Building the Kantorovich potential of four electrons on 9 sites of a square lattice

A finite lattice model has four electrons, at most one per site. The sites are A (0,0), B (1,0), C (2,0), D (3,0), E (2,1), F (3,1), G (0,2), H (1,2), J (2,2):

  A B C D
      E F
  G H J

The Coulomb pair energy 60/r is rounded to w = 60, 42, 30, 27, 21, 20, 19, 17 at squared distances r² = 1, 2, 4, 5, 8, 9, 10, 13. The mean occupations are ρ = A 0.8, B 0.8, C 0.6, D 0.2, E 0.4, F 0.2, G 0.4, H 0.4, J 0.2. A plan is a mixture of configurations (lists of occupied sites) with these means, and V is the least mean repulsion of any plan. No quantum state with these occupations has less.

The pair energies are
   B  C  D  E  F  G  H  J
A 60 30 20 27 19 30 27 21
B    60 30 42 27 27 30 27
C       60 60 42 21 27 30
D          42 60 17 21 27
E             60 27 42 60
F                19 27 42
G                   60 30
H                      60

Given any potential u on the sites, call a configuration's repulsion minus its sum of u its net energy. If c is the lowest of the 126 net energies, averaging gives V ≥ c + Σ u_i ρ_i. Start from the Hartree potential Σ_{j≠i} w_ij ρ_j, rounded: u = A 112, B 140, C 142, D 125, E 151, F 125, G 106, H 124, J 130. The lowest is BDGJ, with c = 158 − 140 − 125 − 106 − 130 = −343, so V ≥ −343 + 515.2 = 172.2.

If every lowest configuration has at most k electrons in a set S, but ρ(S) > k, raising u on S by δ gains δ(ρ(S) − k), until a fuller configuration ties. Each step scans many sets for an S with a large gain. It lists the configurations that are lowest, then one that ties with them soonest and its present net energy.
1. S = ABC has ρ = 2.2 but gets 1 from BDGJ. ACFH has 2 there, at 172 − 112 − 142 − 125 − 124 = −331, so δ = 12. Now u = (124, 152, 154, 125, 151, 125, 106, 124, 130), c = −355, V ≥ 186.6.
2. S = ABCE has ρ = 2.6 but gets at most 2 from ACFH, BDGJ. ACEG has 3 there, at 195 − 124 − 154 − 151 − 106 = −340, so δ = 15. Now u = (139, 167, 169, 125, 166, 125, 106, 124, 130), c = −385, V ≥ 195.6.
3. S = ABGH has ρ = 2.4 but gets 2 from ACEG, ACEH, ACFH. ABEH has 3 there, at 228 − 139 − 167 − 166 − 124 = −368, so δ = 17. Now u = (156, 184, 169, 125, 166, 125, 123, 141, 130), c = −419, V ≥ 202.4.
4. S = BCDEFJ has ρ = 2.4 but gets 2 from ABEH, ACEG, ACEH, ACFH. BDEG has 3 there, at 185 − 184 − 125 − 166 − 123 = −413, so δ = 6. Now u = (156, 190, 175, 131, 172, 131, 123, 141, 136), c = −431, V ≥ 204.8.
5. S = BC has ρ = 1.4 but gets 1 from ABEH, ACEG, ACEH, ACFH, BDEG. ABCJ has 2 there, at 228 − 156 − 190 − 175 − 136 = −429, so δ = 2. Now u = (156, 192, 177, 131, 172, 131, 123, 141, 136), c = −433, V ≥ 205.6.
6. S = ABFG has ρ = 2.2 but gets at most 2 from ABCJ, ABEH, ACEG, ACEH, ACFH, BCGJ, BDEG. ABEG has 3 there, at 213 − 156 − 192 − 172 − 123 = −430, so δ = 3. Now u = (159, 195, 177, 131, 172, 134, 126, 141, 136), c = −439, V ≥ 206.2.
7. S = ABCDGH has ρ = 3.2 but gets 3 from ABCJ, ABEG, ABEH, ABFH, ACEG, ACFH, BCGJ, BDEG. ABCH has 4 there, at 234 − 159 − 195 − 177 − 141 = −438, so δ = 1. Now u = (160, 196, 178, 132, 172, 134, 127, 142, 136), c = −442, V ≥ 206.4.

The lowest configurations can now be mixed into ρ, and such a plan attains the bound:
probability | configuration | repulsion | sum of u
0.2 | ABCH | 60 + 30 + 27 + 60 + 30 + 27 = 234 | 676
0.2 | ABCJ | 60 + 30 + 21 + 60 + 27 + 30 = 228 | 670
0.2 | ABEG | 60 + 27 + 30 + 42 + 27 + 27 = 213 | 655
0.2 | ACFH | 30 + 19 + 27 + 42 + 27 + 27 = 172 | 614
0.2 | BDEG | 30 + 42 + 27 + 42 + 17 + 27 = 185 | 627
Hence V = 0.2·234 + 0.2·228 + 0.2·213 + 0.2·172 + 0.2·185 = 206.4, which is 51.24 below the mean field, Σ_{i<j} w_ij ρ_i ρ_j = 257.64. Relative to that 51.24, the gap was 67% initially, 21% after step 2, 3.1% after step 4 and 0.39% after step 6.

A state with this density exceeds V by its mean net energy above c. The next configurations are ABDE (3 above), ABDJ (3 above), ACEH (3 above), ACGJ (3 above), BCFG (3 above) and ACFG (4 above). So any state with this density, quantum or classical, whose repulsion is at most 206.7 has at least 90% of its probability on the ten lowest ones.